Contact forces on a line: energy bounds for AAB, AAC and AABC with masses 1 : 3 : 4

Particles on a continuous line, at zero total momentum, have H = Σpᵢ²/2mᵢ − Σgᵢⱼ δ(xᵢ − xⱼ), with ħ = 1, masses m_A = 1, m_B = 3 and m_C = 4, and couplings g_AA = 0, g_AB = 1, g_AC = 3 and g_BC = 0. Like particles are bosons. Bound the bottom E of the spectrum of AAB, AAC and AABC, and test its stability.

Bounds given as decimals are rounded outwards (lower ones down, upper ones up), and decimal values of ε down. Percentages come from the printed numbers.

Pairs. If the kinetic energy is shared out as Σaᵢⱼpᵢⱼ², with pᵢⱼ conjugate to xᵢ − xⱼ, each attractive pair contributes at least −g²/4a. With μ the reduced mass, the naive a = 1/[2μ(N − 1)], for N particles, drops the pairs' overall motion, and Hall and Post's a = (mᵢ + mⱼ)/(2μΣm) does not. Their optimized version also mixes spectators' momenta into each pᵢⱼ (particles are numbered alphabetically). Percentages are gaps to the best upper bound, relative to its size.
For AAB, the attractive pairs AB get a = 1/3 and E ≥ 2 × (−3/4) = −3/2 (98%), or a = 8/15 and E ≥ 2 × (−15/32) = −15/16 (24%). With p₁₃ = (p₁ − p₃)/2 − (22/59)p₂, the shares can be a = 0.65596, rounded down, and E ≥ −0.7623 (0.85%).
For AAC, the attractive pairs AC get a = 5/16 and E ≥ 2 × (−36/5) = −72/5 (99%), or a = 25/48 and E ≥ 2 × (−108/25) = −216/25 (19%). With p₁₃ = (p₁ − p₃)/2 − (75/188)p₂, the shares can be a = 0.6186, rounded down, and E ≥ −7.275 (0.55%).
For AABC, the attractive pairs AB and AC get a = (2/9, 5/24) and E ≥ 2 × (−9/8) + 2 × (−54/5) = −477/20 (164%), or a = (8/27, 25/72) and E ≥ 2 × (−27/32) + 2 × (−162/25) ≥ −14.648 (62%). With p₁₃ = (p₁ − p₃)/2 + (11/252)p₂ + (61/504)p₄ and p₁₄ = (p₁ − p₄)/2 − (99/262)p₂ − (30/131)p₃, the shares can be a = (0.26827, 0.57623), rounded down, and E ≥ −9.674 (7.0%).

Orderings. Cut space into the orderings of the particles, and split each contact's g into shares y and y′ for the two orderings that meet there. In one ordering, give the particles numbers u that step up by y from left to right. Completing the squares |∂ᵢΨ + 2mᵢuᵢΨ|², with Σmu shifted to 0, absorbs those shares and leaves the energy ε = −2[Σmu² − (Σmu)²/Σm], so E ≥ min ε. One choice is y = g/2. Another is Barta's, 2mᵢuᵢ = −∂ᵢ ln ψ for ψ = exp(−Σκᵢⱼ|xᵢ − xⱼ|) with κ = μg, and then ε is ψ's local energy. Mirror images are counted together.
For AAB, κ = 0 (AA) and 3/4 (AB).
ordering | ε for y = g/2 | 2mu from ψ | its ε
AAB | −3/5 | −3/4, −3/4, 3/2 | −15/16
ABA | −1 | −3/4, 0, 3/4 | −9/16
Halving is limited by ABA, where u = (0, 1/2, 1) and E ≥ −2[7/4 − (5/2)²/5] = −1 (32%). Barta's choice is limited by AAB, and gives E ≥ −15/16 (24%).
For AAC, κ = 0 (AA) and 12/5 (AC).
ordering | ε for y = g/2 | 2mu from ψ | its ε
AAC | −6 | −12/5, −12/5, 24/5 | −216/25
ACA | −9 | −12/5, 0, 12/5 | −144/25
Halving is limited by ACA, where u = (0, 3/2, 3) and E ≥ −2[18 − 9²/6] = −9 (24%). Barta's choice is limited by AAC, and gives E ≥ −216/25 (19%).
For AABC, κ = 0 (AA), 3/4 (AB), 12/5 (AC) and 0 (BC).
ordering | ε for y = g/2 | 2mu from ψ | its ε
AABC | −7/9 | −63/20, −63/20, 3/2, 24/5 | −13.178
AACB | −7 | −63/20, −63/20, 24/5, 3/2 | −13.178
ABAC | −169/9 | −63/20, 0, −33/20, 24/5 | −9.203
ABCA | −43/9 | −63/20, 0, 0, 63/20 | −9.923
ACAB | −25 | −63/20, 0, 33/20, 3/2 | −6.698
BAAC | −15 | −3/2, −33/20, −33/20, 24/5 | −5.978
Halving is limited by ACAB, where u = (0, 3/2, 3, 7/2) and E ≥ −2[219/4 − (39/2)²/9] = −25 (176%). Barta's choice is limited by AABC, and gives E ≥ −13.178 (46%).

Best shares. Maximizing min ε, with y + y′ ≥ g at each contact, is a convex problem, whose solution is rounded here. The last column compares its multipliers with the orderings' probabilities in the best one-term trial state, each rounded so that they add up to 1. For AAB:
ordering | y | ε | probability
AAB | 0, 0.564 | −0.7635 | 0.564 / 0.530
ABA | 0.436, 0.436 | −0.7604 | 0.436 / 0.470
So E ≥ −0.7635, and with six decimals in y, E ≥ −0.7622 (0.83%, 0.05 s).
For AAC:
ordering | y | ε | probability
AAC | 0, 1.65 | −7.260 | 0.551 / 0.521
ACA | 1.35, 1.35 | −7.290 | 0.449 / 0.479
So E ≥ −7.290, and with six decimals in y, E ≥ −7.274 (0.54%, 0.01 s).
For AABC:
ordering | y | ε | probability
AABC | 0, 1.6, 0.19 | −9.206 | 0.094 / 0.077
AACB | 0, 1.79, −0.19 | −9.206 | 0.211 / 0.179
ABAC | 1.26, −0.6, 1.46 | −9.258 | 0.128 / 0.116
ABCA | 1.49, 0, 1.54 | −9.183 | 0.227 / 0.201
ACAB | 1.42, 1.21, −0.49 | −9.227 | 0.224 / 0.271
BAAC | −0.26, 0, 1.58 | −9.175 | 0.116 / 0.156
So E ≥ −9.258, and with six decimals in y, E ≥ −9.209 (1.8%, 0.03 s).

Upper bounds. The state exp(−Σ c × gap between neighbours) is continuous if each rate c depends only on the two groups that the gap separates, and an ordering then has weight Π1/c, as does its mirror image.
For AAB, ψ has c = 3/4 (A|AB) and 3/2 (B|AA), and the weighted mean of its ε gives E ≤ −3/4. Rates (0.79, 1.4) give −0.7540, and a sum of six such terms gives −0.7559 (0.1 s).
For AAC, ψ has c = 12/5 (A|AC) and 24/5 (C|AA), and the weighted mean of its ε gives E ≤ −36/5. Rates (2.5, 4.6) give −7.226, and a sum of six such terms gives −7.235 (0.3 s).
For AABC, ψ has c = 63/20 (A|ABC), 3/2 (B|AAC), 24/5 (C|AAB), 63/10 (AA|BC) and 63/20 (AB|AC), and the weighted mean of its unrounded ε gives E ≤ −8.664. Rates (3.1, 2.3, 5.4, 5.9, 3.9) give −8.964, and a sum of six such terms gives −9.045 (2.6 s).

Result. The same method bounds the fragments, whose energies are the break-up thresholds. For AAB, −0.7622 ≤ E ≤ −0.7559. The thresholds obey E(AB) ≥ −3/8 and E(AA) ≥ 0, so AAB is stable by at least 0.38. For AAC, −7.274 ≤ E ≤ −7.235. The thresholds obey E(AC) ≥ −18/5 and E(AA) ≥ 0, so AAC is stable by at least 3.6. For AABC, −9.209 ≤ E ≤ −9.045. The thresholds obey E(AAC) ≥ −7.274, E(ABC) ≥ −4.365, E(AC) + E(AB) ≥ −3.975 and E(AAB) ≥ −0.763, and the rest are no lower than the last, so AABC is stable by at least 1.7.